Lowest energy at 4 flux quanta per cell in a hexagonal lattice with plane group p3m1

A spinless charge in the infinite plane has H = (−i∇ − A)² + V, with

V = 0.1 C₁ + 0.05 C₂
C₁ = sin x − sin y − sin(x − y)
C₂ = cos(3x − 2y) + cos(3x − y) + cos(2x − 3y) + cos(2x + y) + cos(x − 3y) + cos(x + 2y)

The coordinates are the phases bᵢ·r of the cell's reciprocal basis, so ∇² = ∂x² + ∂x∂y + ∂y², with energies in units of ħ²b₁²/2m. Reciprocal vectors G = (h, j) have integer entries, and |G|² = h² + hj + j². Lengths are in units of 1/b₁. The field B = curl A is uniform, and B times the cell's area is 2π × 4. Bound the bottom E₀ of the spectrum.

Bounds are rounded outwards (lower ones down, upper ones up) unless marked ≈, and the factors exp(−X/2) and √(1 − exp(−X)) below are rounded up. Percentages come from the printed numbers.

The cell's area is 4π²/√0.75, so B ≈ 0.551328895, and without V the Landau levels are (2n + 1)B. Term by term V ≥ −(0.1×3 + 0.05×6) = −0.6, and subdividing the cell proves V ≥ v = −0.41. Hence E₀ ≥ B + v ≥ 0.141. By the diamagnetic inequality, E₀ is also at least its value with no field, which plane waves put above −0.017. To mix the two, let K = (−i∇ − A)² ≥ B and write H = 0.8K + (0.2K + V). The bracket is at least the bottom of −0.2∇² + V, which plane waves put above −0.079. So E₀ ≥ 0.8B − 0.079 ≥ 0.362, better than either.

Let P project on the lowest Landau level. It turns a wave exp(iG·r) into exp(−X/2) times a unitary, with X = |G|²/2B. These are the waves of V and V²:

wave | G² | sum of coefficients' sizes ≤ | X | exp(−X/2) ≤
C₁ | 1 | 3 | 0.907 | 0.636
C₂ | 7 | 6 | 6.35 | 0.042
C₃ = cos x + cos y + cos(x − y) | 1 | 3 | 0.907 | 0.636
C₄ = cos(2x − y) + cos(x − 2y) + cos(x + y) | 3 | 3 | 2.72 | 0.257
C₅ = cos 2x + cos 2y + cos(2x − 2y) | 4 | 3 | 3.628 | 0.164
C₆ = sin 2x − sin 2y − sin(2x − 2y) | 4 | 3 | 3.628 | 0.164
C₇ = sin(3x − 2y) − sin(3x − y) + sin(2x − 3y) − sin(2x + y) − sin(x − 3y) + sin(x + 2y) | 7 | 6 | 6.35 | 0.042
C₈ = sin 3x − sin 3y − sin(3x − 3y) | 9 | 3 | 8.16 | 0.017
C₉ = cos(4x − 2y) + cos(2x − 4y) + cos(2x + 2y) | 12 | 3 | 10.9 | 0.005
C₁₀ = sin(4x − 3y) − sin(4x − y) + sin(3x − 4y) − sin(3x + y) − sin(x − 4y) + sin(x + 3y) | 13 | 6 | 11.8 | 0.003
C₁₁ = cos 4x + cos 4y + cos(4x − 4y) | 16 | 3 | 14.5 | 0.001
C₁₂ = cos(5x − 4y) + cos(5x − y) + cos(4x − 5y) + cos(4x + y) + cos(x − 5y) + cos(x + 4y) | 21 | 6 | 19.0 | 0.001
C₁₃ = cos 5x + cos 5y + cos(5x − 5y) | 25 | 3 | 22.7 | 0.001
C₁₄ = cos(6x − 3y) + cos(3x − 6y) + cos(3x + 3y) | 27 | 3 | 24.5 | 0.001
C₁₅ = cos(6x − 4y) + cos(6x − 2y) + cos(4x − 6y) + cos(4x + 2y) + cos(2x − 6y) + cos(2x + 4y) | 28 | 6 | 25.4 | 0.001

So ‖PVP‖ ≤ 0.3×0.636 + 0.3×0.042 = 0.2034. Each wave leaks out of the level with amplitude √(1 − exp(−X)), so the squared coupling to higher levels is at most (0.3×0.773 + 0.3×1)² ≤ 0.2830. It's also at most ‖PV²P‖, and
V² = 0.0225 + 0.0025 C₂ − 0.0075 C₃ + 0.0125 C₄ − 0.005 C₅ + 0.01 C₆ + 0.005 C₇ − 0.01 C₈ + 0.0025 C₉ − 0.005 C₁₀ + 0.0025 C₁₁ + 0.0025 C₁₂ + 0.0025 C₁₃ + 0.0025 C₁₄ + 0.00125 C₁₅
makes that at most 0.0225 + 0.015×0.042 + 0.0225×0.636 + 0.0375×0.257 + 0.015×0.164 + 0.03×0.164 + 0.03×0.042 + 0.03×0.017 + 0.0075×0.005 + 0.03×0.003 + 0.0075×0.001 + 0.015×0.001 + 0.0075×0.001 + 0.0075×0.001 + 0.0075×0.001 ≤ 0.0564. The two blocks of H are at least B − 0.2034 ≥ 0.3479 and 3B + v ≥ 1.2439. The 2×2 matrix with that diagonal and squared coupling 0.0564 gives E₀ ≥ 0.288, which is no improvement. From above, the level's Gaussian state damps each wave by exp(−X). Centred at (4/3, 2/3)π, where C₁ ≈ −2.60 and C₂ ≈ −3.00, it gives E₀ ≤ 0.447.

The unitaries for (1, 0) and (0, 1) commute up to exp(±2πi × 1/4), so they reduce to 4×4 clock and shift matrices, times phases exp(iθ₁) and exp(iθ₂). Now let P keep N levels. At each θ, Ritz's method gives an upper bound. Any E < (2N + 1)B + v is a lower one if no eigenvalue falls below it on subtracting [PV²P − (PVP)²]/[(2N + 1)B + v − E] (Schur). The best state's energy is stationary in θ, so a grid of half-spacing δ misses it by at most ½Σ|V(G)|(|h| + |j|)²δ² ≈ 2.80δ², an allowance that the lower bounds include.

N | (2N + 1)B + v | E₀ ≥ | E₀ ≤ | width/(B − E₀) | allowance for θ | time
1 | 1.24 | 0.418 | 0.439 | 17% | 6.6×10⁻⁵ | 4.4 s
2 | 2.35 | 0.4275 | 0.4333 | 4.8% | 6.6×10⁻⁵ | 4.0 s
4 | 4.55 | 0.4299 | 0.4312 | 1.1% | 7.3×10⁻⁶ | 6.0 s
8 | 8.96 | 0.43047 | 0.43075 | 0.23% | 7.3×10⁻⁶ | 7.6 s
20 | 22.19 | 0.4305080 | 0.4305154 | 0.0061% | 7.3×10⁻⁶ | 31 s

So 0.4305080 ≤ E₀ ≤ 0.4305154, and the lattice lowers the energy by between 0.1208134 and 0.1208209. The lowest level's upper bound alone finds 93% of the proved 0.1208134. At other fields:

flux quanta | B | E₀ | B − E₀
0 | 0 | [−0.017, −0.016] | [0.016, 0.017]
2 | 0.2757 | [0.199, 0.203] | [0.072, 0.077]
4 | 0.551328895 | [0.4305080, 0.4305154] | [0.1208134, 0.1208209]
8 | 1.1027 | [0.925, 0.926] | [0.176, 0.178]